Which types of cubic operator raise the lower bound

Example 1: Co(NH₃)H₂⁺ (quintet), in the valence orbitals of 6-31G

Co(NH₃)H₂⁺, trigonal planar at the metal. Its nuclei are fixed at these points, in Å:
Co −0.502 0 0
N 1.498 0 0
H3 1.88 −0.946 0
H4 1.88 0.473 0.819
H5 1.88 0.473 −0.819
H6 −1.277 0 −1.342
H7 −1.277 0 1.342
We keep 18 electrons in 15 localized ROHF/6-31G valence orbitals of the quintet, freeze 20 core electrons and leave out everything beyond the span of the intrinsic atomic orbitals (built on a minimal ANO-RCC basis, with no 4p shell on Co). Filled in Hartree–Fock: 1 = dyz(Co), 2 = dxz(Co), 3 = σ(H6–Co–H7), 4 = sp(N), 5 = σ(N–H3), 6 = σ(N–H4), 7 = σ(N–H5). Half filled: 8 = dxy(Co), 9 = dx²−y²(Co), 10 = dz²(Co), 11 = σ*(H6–Co–H7). Empty: 12 = σ*′(H6–Co–H7), 13 = σ*(N–H3), 14 = σ*(N–H4), 15 = σ*(N–H5).

H is the Hamiltonian in these orbitals, defined by its integrals rounded to doubles, and E₀ is its lowest quintet energy, in this finite basis and not the continuum. Energies are in millihartree, measured from the Hartree–Fock energy, rounded to −1438.20548 hartree. Hartree–Fock means the solution that our iterations reach, which need not be the lowest. Bounds are proved, rounding errors included, and other numbers are only computed. The bounds are rounded outwards, and the windows between them come from the printed numbers, as do percentages. A solve can stop short of its optimum, usually by under 0.1 millihartree, so two solves of the same program can differ slightly.

A lower bound L comes from a semidefinite program that writes H − L as a sum of squares, plus terms that vanish at this electron number and spin. The P, Q and G conditions supply the squares O†O in which O is a sum of terms a_p a_q (P), of terms a†_p a†_q (Q), or of terms a†_p a_q and a constant (G). The T2′ condition supplies (C + u)†(C + u) + (C + v)(C + v)†, whose three-body parts cancel. Here C is a sum of cubic terms a†_p a_q a_r, and u and v are sums of single annihilators. We take the state with S_z = S, and use the terms of T2′ that change S_z by ½. The dual program minimizes the energy over one- and two-electron density matrices that give the vanishing terms a zero mean and no allowed square a negative one. No real state need have these relaxed density matrices. A square's mean is a quadratic form in its coefficients, so each condition says that this form's matrix has no negative eigenvalue. To write it, we normal-order the terms with respect to Hartree–Fock, and count distinct products of spin-orbital operators as orthonormal.

An upper bound comes from a trial state, for which we try two or more choices of orbitals and starting point, suggested by a rough solve with T2′, and keep the most promising. Apart from the bound, we compute the state's second-order perturbation correction, from a random sample of its terms if there are too many to sum.

A selected-CI trial state of about 400,000 determinants in natural orbitals gives E₀ ≤ −101.0, and second-order perturbation theory would lower its energy by less than 0.01. P, Q and G give E₀ ≥ −123.1, so the window between the bounds is 22.1 wide.

The whole T2′ matrix has rows for 15³ = 3375 index triples pqr. It gives E₀ ≥ −101.7, a window of 0.7. We now build it up by type, with u and v ranging over all orbitals. We sort the orbitals into classes: d = 1, 2, 8–10 (valence d); f = 3–7 (other filled); h = 11 (other half filled); e = 12–15 (empty). A pattern such as e†de stands for the terms a†_p a_q a_r with p in e, one of q and r in d and the other in e, and ∗ is any orbital. Each round tries adding each of several patterns, and keeps the one that gains most per new triple. We stop after 11 rounds, or sooner if we have 94% of the whole matrix's gain or fewer than three candidates.

Before trying a change, we find the lowest and the fifth-lowest eigenvalue of the enlarged T2′ matrix at the present relaxed density matrices, in thousandths. A negative eigenvalue is a violation, and any above −0.05 is shown as 0.

We consider the patterns with at most one ∗. A round's candidates are those that hold under 45% of all triples and would add something, counting as one any that would add the same triples. If that makes 20 or more, we cut them down to those that would add at least 10% to our triples, or at least 2% of all triples. If there are more than twelve candidates, we make a quick estimate of the lowest eigenvalue with each, and try the seven with the lowest ratio of that to (new triples)^0.6, and four others at random.

Round 1. We try 11 of the 66 candidates.
pattern | new triples | lowest eigenvalue | fifth
d†dd | 125 | −4.0 | −0.4
d†df | 250 | −12.2 | 0
d†dh | 50 | −14.9 | 0
d†d∗ | 625 | −23.8 | −13.9
d†h∗ | 145 | −15.6 | −2.7
f†dd | 125 | 0 | 0
f†ee | 80 | −4.7 | −1.5
e†fh | 40 | 0 | 0
e†he | 32 | −0.5 | 0
∗†dd | 375 | −18.4 | −6.3
∗†dh | 150 | −18.2 | −3.0
Gains (here and below, from the unrounded bounds), largest first: f†ee 2.7, d†d∗ 1.4, ∗†dd 0.75, ∗†dh 0.29, d†h∗ 0.17, d†dd 0.12, d†dh 0.12, d†df 0.08, f†dd 0.00, e†fh 0.00, e†he 0.00.
We add f†ee, which makes 80 triples and gives E₀ ≥ −120.3, a window of 19.3.

Round 2, with f†ee. We try 11 of the 61 candidates.
pattern | new triples | lowest eigenvalue | fifth
d†df | 250 | −12.5 | −1.5
d†dh | 50 | −15.4 | −0.7
d†d∗ | 625 | −26.8 | −14.9
d†h∗ | 145 | −16.1 | −3.2
h†dd | 25 | −0.4 | 0
h†fe | 40 | −3.7 | −1.6
h†f∗ | 125 | −4.0 | −2.3
∗†dd | 375 | −19.5 | −7.6
∗†dh | 150 | −18.6 | −5.5
∗†ff | 375 | −3.5 | −3.1
∗†fe | 600 | −8.9 | −6.0
Gains, largest first: ∗†fe 7.0, ∗†ff 3.0, d†d∗ 2.8, ∗†dd 1.1, ∗†dh 0.70, h†f∗ 0.69, d†h∗ 0.65, d†df 0.62, h†fe 0.33, d†dh 0.29, h†dd 0.02.
We add ∗†fe, which makes 680 triples and gives E₀ ≥ −113.4, a window of 12.4.

Round 3, with f†ee and ∗†fe. We try 11 of the 35 candidates.
pattern | new triples | lowest eigenvalue | fifth
d†dd | 125 | −8.0 | −1.5
d†df | 250 | −14.9 | −1.9
d†d∗ | 625 | −27.8 | −12.5
d†ff | 125 | −0.6 | −0.3
d†f∗ | 425 | −15.5 | −3.1
d†h∗ | 145 | −15.1 | −4.5
f†de | 200 | −1.8 | −0.9
f†d∗ | 625 | −6.3 | −2.5
∗†dd | 375 | −15.6 | −6.5
∗†dh | 150 | −16.8 | −5.0
∗†ee | 160 | −1.4 | −0.9
Gains, largest first: d†d∗ 3.5, d†f∗ 1.7, ∗†dd 1.7, f†d∗ 1.6, ∗†ee 1.3, d†h∗ 1.2, ∗†dh 1.1, f†de 0.98, d†df 0.89, d†dd 0.64, d†ff 0.24.
We add d†h∗, which makes 825 triples and gives E₀ ≥ −112.2, a window of 11.2.

Round 4, with f†ee, ∗†fe and d†h∗. We try 11 of the 34 candidates.
pattern | new triples | lowest eigenvalue | fifth
d†dd | 125 | −11.8 | −5.4
d†df | 250 | −7.5 | −2.5
d†d∗ | 575 | −22.2 | −10.3
d†e∗ | 280 | −5.1 | −2.3
f†de | 200 | −1.6 | −0.9
f†h∗ | 145 | −4.2 | −2.7
e†dd | 100 | −4.0 | −0.7
e†de | 160 | −1.1 | −0.4
∗†dd | 375 | −15.3 | −7.4
∗†dh | 100 | −4.5 | −2.7
∗†he | 80 | −3.1 | −0.9
Gains, largest first: d†d∗ 3.6, ∗†dd 2.8, d†dd 1.9, d†df 1.1, d†e∗ 1.1, f†de 1.0, f†h∗ 1.0, ∗†he 0.71, ∗†dh 0.60, e†de 0.33, e†dd 0.31.
We add d†dd, which makes 950 triples and gives E₀ ≥ −110.3, a window of 9.3.

Round 5, with f†ee, ∗†fe, d†h∗ and d†dd. We try 11 of the 33 candidates.
pattern | new triples | lowest eigenvalue | fifth
d†df | 250 | −5.9 | −2.8
d†de | 200 | −4.1 | −2.2
d†d∗ | 450 | −6.9 | −3.5
d†ff | 125 | −1.1 | −0.4
d†f∗ | 375 | −6.1 | −3.0
f†d∗ | 625 | −10.9 | −3.4
f†f∗ | 425 | −3.9 | −2.1
f†h∗ | 145 | −3.7 | −1.8
e†df | 200 | −0.6 | −0.3
∗†fh | 100 | −1.8 | −1.1
∗†he | 80 | −3.4 | −1.2
Gains, largest first: f†f∗ 2.5, f†d∗ 2.2, d†d∗ 1.6, d†f∗ 1.5, ∗†he 1.2, f†h∗ 1.2, d†df 1.1, ∗†fh 0.78, d†de 0.73, e†df 0.48, d†ff 0.36.
We add ∗†he, which makes 1030 triples and gives E₀ ≥ −109.1, a window of 8.1.

Round 6, with f†ee, ∗†fe, d†h∗, d†dd and ∗†he. We try 11 of the 31 candidates.
pattern | new triples | lowest eigenvalue | fifth
d†df | 250 | −4.1 | −1.9
d†de | 200 | −3.0 | −1.4
d†d∗ | 450 | −5.7 | −3.1
d†ee | 80 | −1.6 | −0.3
f†dd | 125 | −3.1 | −0.6
f†de | 200 | −1.4 | −0.7
f†d∗ | 625 | −6.9 | −2.7
f†h∗ | 105 | −2.4 | −1.1
h†d∗ | 125 | −2.5 | −1.0
∗†dd | 250 | −3.9 | −1.6
∗†df | 750 | −6.5 | −3.6
Gains, largest first: f†d∗ 2.1, ∗†df 2.1, d†d∗ 1.7, d†df 1.1, h†d∗ 1.0, f†de 1.0, ∗†dd 0.89, d†de 0.80, f†h∗ 0.63, d†ee 0.41, f†dd 0.33.
We add h†d∗, which makes 1155 triples and gives E₀ ≥ −108.1, a window of 7.1.

Round 7, with f†ee, ∗†fe, d†h∗, d†dd, ∗†he and h†d∗. We try 11 of the 29 candidates.
pattern | new triples | lowest eigenvalue | fifth
d†df | 250 | −2.9 | −1.7
d†de | 200 | −2.5 | −1.6
d†d∗ | 450 | −4.8 | −2.7
d†ff | 125 | −1.3 | −0.3
d†ee | 80 | −1.1 | −0.4
f†dd | 125 | −2.5 | −0.6
f†d∗ | 625 | −7.2 | −2.5
e†f∗ | 340 | −2.5 | −1.6
∗†dd | 225 | −2.7 | −1.0
∗†df | 700 | −5.0 | −2.7
∗†fh | 100 | −1.8 | −0.9
Gains, largest first: f†d∗ 2.2, ∗†df 2.1, e†f∗ 1.9, d†d∗ 1.6, d†df 1.1, d†de 0.75, ∗†dd 0.58, ∗†fh 0.49, d†ee 0.39, d†ff 0.38, f†dd 0.29.
We add e†f∗, which makes 1495 triples and gives E₀ ≥ −106.2, a window of 5.2.

Round 8, with f†ee, ∗†fe, d†h∗, d†dd, ∗†he, h†d∗ and e†f∗. We try 11 of the 24 candidates.
pattern | new triples | lowest eigenvalue | fifth
d†de | 200 | −3.5 | −2.6
d†f∗ | 375 | −3.5 | −2.6
d†e∗ | 280 | −3.5 | −2.6
f†df | 250 | −3.8 | −1.2
f†d∗ | 625 | −8.2 | −2.5
f†f∗ | 425 | −4.1 | −1.8
f†h∗ | 105 | −2.3 | −0.8
e†de | 160 | −2.6 | −0.7
e†d∗ | 300 | −3.3 | −1.0
∗†dh | 90 | −2.2 | −0.4
∗†ff | 275 | −1.6 | −0.6
Gains, largest first: f†d∗ 1.8, f†f∗ 1.8, d†f∗ 1.6, ∗†ff 1.6, d†e∗ 0.98, e†d∗ 0.82, d†de 0.79, f†h∗ 0.64, f†df 0.59, ∗†dh 0.54, e†de 0.28.
We add f†h∗, which makes 1600 triples and gives E₀ ≥ −105.6, a window of 4.6.

Round 9, with f†ee, ∗†fe, d†h∗, d†dd, ∗†he, h†d∗, e†f∗ and f†h∗. We try 11 of the 22 candidates.
pattern | new triples | lowest eigenvalue | fifth
d†df | 250 | −3.2 | −2.4
d†de | 200 | −3.1 | −2.1
d†d∗ | 450 | −4.0 | −3.0
f†dd | 125 | −1.5 | −0.3
f†df | 250 | −4.2 | −1.3
f†de | 200 | −0.8 | −0.6
f†d∗ | 575 | −6.2 | −2.7
f†f∗ | 375 | −4.3 | −1.6
e†de | 160 | −2.8 | −0.5
e†d∗ | 300 | −3.4 | −1.0
∗†df | 500 | −5.2 | −2.9
Gains, largest first: f†f∗ 1.5, d†d∗ 1.4, f†d∗ 1.4, ∗†df 1.3, d†df 1.0, e†d∗ 0.77, f†de 0.73, d†de 0.68, f†df 0.54, f†dd 0.31, e†de 0.30.
We add d†df, which makes 1850 triples and gives E₀ ≥ −104.5, a window of 3.5.

Round 10, with f†ee, ∗†fe, d†h∗, d†dd, ∗†he, h†d∗, e†f∗, f†h∗ and d†df. We try 11 of the 18 candidates.
pattern | new triples | lowest eigenvalue | fifth
d†ff | 125 | −0.8 | −0.4
d†e∗ | 280 | −0.8 | −0.5
f†dd | 125 | −1.0 | −0.2
f†df | 250 | −0.8 | −0.3
f†d∗ | 575 | −2.6 | −0.8
e†dd | 100 | −0.9 | −0.2
e†d∗ | 300 | −1.7 | −0.5
e†e∗ | 224 | −0.9 | −0.5
∗†dd | 225 | −1.2 | −0.5
∗†ff | 275 | −1.0 | −0.6
∗†ee | 160 | −0.8 | −0.4
Gains, largest first: ∗†ff 1.3, f†d∗ 1.0, ∗†ee 0.79, e†e∗ 0.69, e†d∗ 0.64, d†e∗ 0.50, ∗†dd 0.49, d†ff 0.48, f†df 0.30, e†dd 0.27, f†dd 0.21.
We add ∗†ee, which makes 2010 triples and gives E₀ ≥ −103.7, a window of 2.7.

Round 11, with f†ee, ∗†fe, d†h∗, d†dd, ∗†he, h†d∗, e†f∗, f†h∗, d†df and ∗†ee. We try 11 of the 14 candidates.
pattern | new triples | lowest eigenvalue | fifth
d†ff | 125 | −0.9 | −0.4
f†dd | 125 | −1.1 | −0.2
f†df | 250 | −0.5 | −0.3
f†de | 200 | −0.7 | −0.4
f†d∗ | 575 | −2.5 | −0.8
f†f∗ | 375 | −0.8 | −0.4
e†dd | 100 | −0.4 | −0.1
e†de | 160 | −0.4 | −0.1
e†d∗ | 300 | −0.9 | −0.3
∗†dd | 225 | −1.2 | −0.3
∗†de | 560 | −0.9 | −0.7
Gains, largest first: f†d∗ 1.1, ∗†de 1.0, f†f∗ 0.75, f†de 0.69, e†d∗ 0.52, d†ff 0.46, ∗†dd 0.39, f†df 0.29, f†dd 0.21, e†dd 0.18, e†de 0.16.
We add d†ff, which makes 2135 triples and gives E₀ ≥ −103.3, a window of 2.3.

So 63% of the triples gain 19.8 of the possible 21.4, or 93%.

Example 2: Co(CH₃)₃⁻ with its Co–C10 bond stretched to 2.35 Å (quartet), in the valence orbitals of 6-31G

The definitions and methods carry over from above, with every symbol now referring to this example.

Co(CH₃)₃⁻, trigonal planar at the metal, with its Co–C10 bond stretched from 2.00 to 2.35 Å. Its nuclei are fixed at these points, in Å:
Co −0.058 0 0
C2 −1.058 0 1.732
H3 −1.246 1.034 2.058
H4 −0.471 −0.517 2.505
H5 −2.022 −0.517 1.61
C6 −1.058 0 −1.732
H7 −1.246 1.034 −2.058
H8 −2.022 −0.517 −1.61
H9 −0.471 −0.517 −2.505
C10 2.292 0 0
H11 2.668 1.034 0
H12 2.668 −0.517 −0.895
H13 2.668 −0.517 0.895
We keep 31 electrons in 27 localized ROHF/6-31G valence orbitals of the quartet, freeze 24 core electrons and leave out everything beyond the span of the intrinsic atomic orbitals (built on a minimal ANO-RCC basis, with no 4p shell on Co). Filled in Hartree–Fock: 1 = dyz(Co), 2 = d(Co), 3 = σ(Co–C2), 4 = σ(Co–C6), 5 = σ(Co–C10), 6 = σ(C2–H3), 7 = σ(C2–H4), 8 = σ(C2–H5), 9 = σ(C6–H7), 10 = σ(C6–H8), 11 = σ(C6–H9), 12 = σ(C10–H11), 13 = σ(C10–H12), 14 = σ(C10–H13). Half filled: 15 = d′(Co), 16 = d′′(Co), 17 = dxz(Co). Empty: 18 = s(Co), 19 = σ*(C2–H3), 20 = σ*(C2–H4), 21 = σ*(C2–H5), 22 = σ*(C6–H7), 23 = σ*(C6–H8), 24 = σ*(C6–H9), 25 = σ*(C10–H11), 26 = σ*(C10–H12), 27 = σ*(C10–H13).

H is the Hamiltonian in these orbitals, defined by its integrals rounded to doubles, and E₀ is its lowest quartet energy, in this finite basis and not the continuum. Energies are in millihartree, measured from the Hartree–Fock energy, rounded to −1499.94516 hartree.

A selected-CI trial state of about 1 million determinants in localized orbitals gives E₀ ≤ −189.4, and second-order perturbation theory would lower its energy by 0.62. P, Q and G give E₀ ≥ −254.1, so the window between the bounds is 64.7 wide.

The whole T2′ matrix has rows for 27³ = 19683 index triples pqr. It gives E₀ ≥ −191.4, a window of 2.0. We now build it up by type, with u and v ranging over all orbitals. We sort the orbitals into classes: c = 1, 2, 16, 17 (most correlated, with an occupation in the trial state more than 0.06 from Hartree–Fock's); f = 3–14 (other filled); h = 15 (other half filled); e = 18–27 (empty). A pattern such as e†ce stands for the terms a†_p a_q a_r with p in e, one of q and r in c and the other in e, and ∗ is any orbital.

We consider the patterns with at most one ∗.

Round 1. We try 11 of the 66 candidates.
pattern | new triples | lowest eigenvalue | fifth
c†c∗ | 800 | −25.1 | −6.4
f†ee | 1200 | −12.9 | −8.6
h†h∗ | 53 | 0 | 0
h†e∗ | 440 | −2.7 | −1.8
e†ce | 800 | −3.4 | −2.3
e†ff | 1440 | −15.4 | −9.8
e†f∗ | 5040 | −24.3 | −14.2
∗†cc | 432 | −7.4 | −1.5
∗†ff | 3888 | −20.2 | −13.4
∗†fh | 648 | −1.0 | −0.6
∗†ee | 2700 | −14.7 | −10.3
Gains (here and below, from the unrounded bounds), largest first: e†f∗ 25.8, ∗†ff 21.4, ∗†ee 18.7, e†ff 17.0, f†ee 15.9, c†c∗ 1.3, ∗†cc 0.15, e†ce 0.04, h†e∗ 0.03, h†h∗ 0.00, ∗†fh 0.00.
We add f†ee, which makes 1200 triples and gives E₀ ≥ −238.1, a window of 48.7.

Round 2, with f†ee. We try 11 of the 46 candidates.
pattern | new triples | lowest eigenvalue | fifth
c†ce | 320 | −5.7 | −3.0
c†c∗ | 800 | −31.3 | −9.6
c†ee | 400 | −2.5 | −1.4
f†cc | 192 | −3.2 | −2.1
f†cf | 1152 | −5.7 | −4.8
f†ce | 960 | −9.0 | −5.9
h†c∗ | 200 | −3.2 | −1.1
∗†cc | 432 | −10.8 | −4.4
∗†ch | 216 | −3.0 | −1.3
∗†ce | 2160 | −19.3 | −12.6
∗†ff | 3888 | −11.3 | −9.6
Gains, largest first: ∗†ff 15.7, ∗†ce 6.2, c†c∗ 4.5, f†ce 4.1, c†ee 1.3, f†cf 0.85, ∗†cc 0.68, c†ce 0.53, h†c∗ 0.25, ∗†ch 0.18, f†cc 0.13.
We add c†c∗, which makes 2000 triples and gives E₀ ≥ −233.6, a window of 44.2.

Round 3, with f†ee and c†c∗. We try 11 of the 38 candidates.
pattern | new triples | lowest eigenvalue | fifth
c†fe | 960 | −4.9 | −4.4
f†ce | 960 | −10.0 | −6.3
f†c∗ | 2400 | −18.6 | −11.6
f†f∗ | 6048 | −18.1 | −13.2
h†c∗ | 200 | −11.7 | −5.2
e†cf | 960 | −2.1 | −0.4
e†he | 200 | −3.6 | −1.7
∗†cc | 368 | −12.6 | −4.0
∗†ce | 1840 | −14.5 | −8.4
∗†fh | 648 | −7.4 | −3.3
∗†fe | 6480 | −15.5 | −12.8
Gains, largest first: ∗†fe 24.6, f†f∗ 19.8, f†c∗ 6.3, ∗†ce 5.8, f†ce 4.4, c†fe 1.5, h†c∗ 1.2, ∗†cc 0.95, ∗†fh 0.95, e†cf 0.41, e†he 0.27.
We add h†c∗, which makes 2200 triples and gives E₀ ≥ −232.4, a window of 43.0.

Round 4, with f†ee, c†c∗ and h†c∗. We try 11 of the 36 candidates.
pattern | new triples | lowest eigenvalue | fifth
f†ce | 960 | −11.0 | −6.8
f†c∗ | 2400 | −21.5 | −12.1
f†fe | 2880 | −9.6 | −8.3
f†f∗ | 6048 | −17.9 | −13.1
f†e∗ | 4080 | −16.3 | −11.2
h†f∗ | 408 | −3.0 | −2.4
e†ce | 800 | −12.1 | −4.5
e†c∗ | 2000 | −15.9 | −11.3
e†h∗ | 530 | −7.0 | −3.1
∗†cc | 352 | −7.1 | −2.8
∗†he | 540 | −6.7 | −4.1
Gains, largest first: f†f∗ 20.3, f†e∗ 17.3, f†fe 13.3, f†c∗ 6.4, f†ce 4.4, e†c∗ 2.2, e†ce 1.2, ∗†he 1.2, h†f∗ 0.90, ∗†cc 0.79, e†h∗ 0.61.
We add f†fe, which makes 5080 triples and gives E₀ ≥ −219.1, a window of 29.7.

Round 5, with f†ee, c†c∗, h†c∗ and f†fe. We try 11 of the 29 candidates.
pattern | new triples | lowest eigenvalue | fifth
c†ee | 400 | −3.8 | −1.4
f†ce | 960 | −6.6 | −4.7
f†c∗ | 2400 | −17.8 | −9.9
f†h∗ | 636 | −5.7 | −3.0
f†e∗ | 1200 | −7.6 | −5.4
e†c∗ | 2000 | −19.1 | −7.9
e†fe | 2400 | −4.5 | −3.6
e†f∗ | 5040 | −15.0 | −8.3
e†h∗ | 530 | −11.4 | −2.4
e†e∗ | 4400 | −9.4 | −7.3
∗†fh | 648 | −3.4 | −2.2
Gains, largest first: e†f∗ 17.5, e†e∗ 13.6, e†fe 9.8, f†c∗ 6.3, f†e∗ 4.1, f†ce 3.6, e†c∗ 3.5, c†ee 1.4, ∗†fh 1.3, f†h∗ 1.1, e†h∗ 0.97.
We add e†fe, which makes 7480 triples and gives E₀ ≥ −209.4, a window of 20.0.

Round 6, with f†ee, c†c∗, h†c∗, f†fe and e†fe. We try 11 of the 28 candidates.
pattern | new triples | lowest eigenvalue | fifth
c†ff | 576 | −4.6 | −0.7
f†c∗ | 2400 | −14.0 | −5.6
f†h∗ | 636 | −4.0 | −1.7
f†e∗ | 1200 | −4.0 | −2.6
e†ce | 800 | −5.3 | −2.0
e†c∗ | 2000 | −8.7 | −5.0
e†f∗ | 2640 | −8.0 | −2.9
e†h∗ | 530 | −4.8 | −1.6
e†ee | 1000 | −2.0 | −1.3
∗†cf | 2112 | −4.1 | −3.0
∗†ce | 1760 | −5.5 | −3.7
Gains, largest first: e†f∗ 7.7, f†c∗ 5.0, ∗†ce 3.6, f†e∗ 3.2, e†c∗ 2.9, e†ee 2.6, ∗†cf 2.6, c†ff 1.4, e†ce 1.2, f†h∗ 0.91, e†h∗ 0.77.
We add e†f∗, which makes 10120 triples and gives E₀ ≥ −201.7, a window of 12.3.

Round 7, with f†ee, c†c∗, h†c∗, f†fe, e†fe and e†f∗. We try 11 of the 23 candidates.
pattern | new triples | lowest eigenvalue | fifth
c†ff | 576 | −4.2 | −0.9
c†f∗ | 1632 | −4.8 | −2.6
c†ee | 400 | −2.3 | −0.5
f†c∗ | 2400 | −10.6 | −3.9
f†h∗ | 636 | −2.9 | −1.4
h†f∗ | 408 | −2.1 | −1.2
e†ce | 800 | −3.1 | −2.2
e†c∗ | 1040 | −8.9 | −4.2
∗†ce | 1760 | −3.3 | −2.5
∗†fh | 408 | −1.9 | −1.0
∗†he | 540 | −2.6 | −0.9
Gains, largest first: f†c∗ 3.7, c†f∗ 2.8, ∗†ce 2.4, c†ff 1.8, e†c∗ 1.3, f†h∗ 0.91, h†f∗ 0.89, ∗†he 0.88, ∗†fh 0.70, c†ee 0.62, e†ce 0.53.
We add c†ff, which makes 10696 triples and gives E₀ ≥ −199.9, a window of 10.5.

Round 8, with f†ee, c†c∗, h†c∗, f†fe, e†fe, e†f∗ and c†ff. We try 11 of the 22 candidates.
pattern | new triples | lowest eigenvalue | fifth
c†ee | 400 | −1.9 | −0.4
f†f∗ | 3168 | −3.7 | −2.7
f†h∗ | 636 | −2.7 | −1.6
h†f∗ | 408 | −1.8 | −1.1
e†c∗ | 1040 | −8.0 | −3.4
e†ee | 1000 | −2.0 | −1.1
∗†ff | 1872 | −2.9 | −1.4
∗†fh | 408 | −2.4 | −1.0
∗†fe | 1200 | −2.7 | −1.7
∗†he | 540 | −3.4 | −0.9
∗†ee | 1500 | −3.6 | −1.8
Gains, largest first: f†f∗ 3.9, ∗†ff 3.4, ∗†ee 3.0, e†ee 2.5, e†c∗ 1.3, ∗†he 1.1, f†h∗ 0.96, h†f∗ 0.93, ∗†fe 0.93, ∗†fh 0.73, c†ee 0.46.
We add e†ee, which makes 11696 triples and gives E₀ ≥ −197.4, a window of 8.0.

Round 9, with f†ee, c†c∗, h†c∗, f†fe, e†fe, e†f∗, c†ff and e†ee. We try 11 of the 21 candidates.
pattern | new triples | lowest eigenvalue | fifth
c†fe | 960 | −2.3 | −1.3
c†e∗ | 1440 | −2.7 | −1.4
f†c∗ | 2400 | −3.3 | −2.0
f†ff | 1728 | −2.2 | −0.9
f†h∗ | 636 | −2.1 | −0.9
f†e∗ | 1200 | −1.0 | −0.7
h†f∗ | 408 | −1.4 | −0.8
e†ce | 800 | −0.9 | −0.2
e†c∗ | 1040 | −3.3 | −1.4
∗†ff | 1872 | −2.3 | −0.9
∗†fh | 408 | −1.5 | −0.7
Gains, largest first: f†c∗ 2.6, ∗†ff 2.2, f†ff 1.7, f†e∗ 1.7, c†e∗ 1.1, e†c∗ 1.0, h†f∗ 0.83, f†h∗ 0.79, c†fe 0.71, ∗†fh 0.61, e†ce 0.35.
We add h†f∗, which makes 12104 triples and gives E₀ ≥ −196.6, a window of 7.2.

Round 10, with f†ee, c†c∗, h†c∗, f†fe, e†fe, e†f∗, c†ff, e†ee and h†f∗. We try 11 of the 17 candidates.
pattern | new triples | lowest eigenvalue | fifth
c†fe | 960 | −2.6 | −0.8
c†f∗ | 1056 | −2.6 | −1.2
c†ee | 400 | −0.6 | −0.3
c†e∗ | 1440 | −3.1 | −0.9
f†cf | 1152 | −1.9 | −1.1
f†c∗ | 2400 | −2.5 | −2.0
f†f∗ | 3168 | −2.8 | −1.8
f†h∗ | 636 | −0.9 | −0.4
e†c∗ | 1040 | −2.9 | −1.4
∗†ce | 1760 | −1.0 | −0.6
∗†he | 540 | −0.6 | −0.2
Gains, largest first: f†c∗ 2.5, f†f∗ 2.3, ∗†ce 1.7, c†e∗ 1.2, e†c∗ 1.1, c†f∗ 0.99, f†cf 0.75, c†fe 0.74, f†h∗ 0.39, c†ee 0.38, ∗†he 0.36.
We add e†c∗, which makes 13144 triples and gives E₀ ≥ −195.5, a window of 6.1.

Round 11, with f†ee, c†c∗, h†c∗, f†fe, e†fe, e†f∗, c†ff, e†ee, h†f∗ and e†c∗. We try 11 of the 13 candidates.
pattern | new triples | lowest eigenvalue | fifth
c†f∗ | 1056 | −0.9 | −0.5
c†ee | 400 | −0.2 | −0.1
f†cf | 1152 | −1.9 | −1.4
f†ce | 960 | −0.6 | −0.3
f†c∗ | 2400 | −2.7 | −1.9
f†ff | 1728 | −1.4 | −0.4
f†f∗ | 3168 | −2.8 | −1.8
f†h∗ | 636 | −0.8 | −0.5
f†e∗ | 1200 | −0.6 | −0.3
∗†he | 540 | −0.6 | −0.2
∗†ee | 500 | −0.2 | −0.1
Gains, largest first: f†c∗ 2.4, f†f∗ 2.1, f†ff 1.5, f†e∗ 1.3, f†ce 1.1, f†cf 0.97, c†f∗ 0.68, f†h∗ 0.37, ∗†he 0.34, ∗†ee 0.24, c†ee 0.20.
We add f†ce, which makes 14104 triples and gives E₀ ≥ −194.4, a window of 5.0.

So 72% of the triples gain 59.7 of the possible 62.7, or 95%.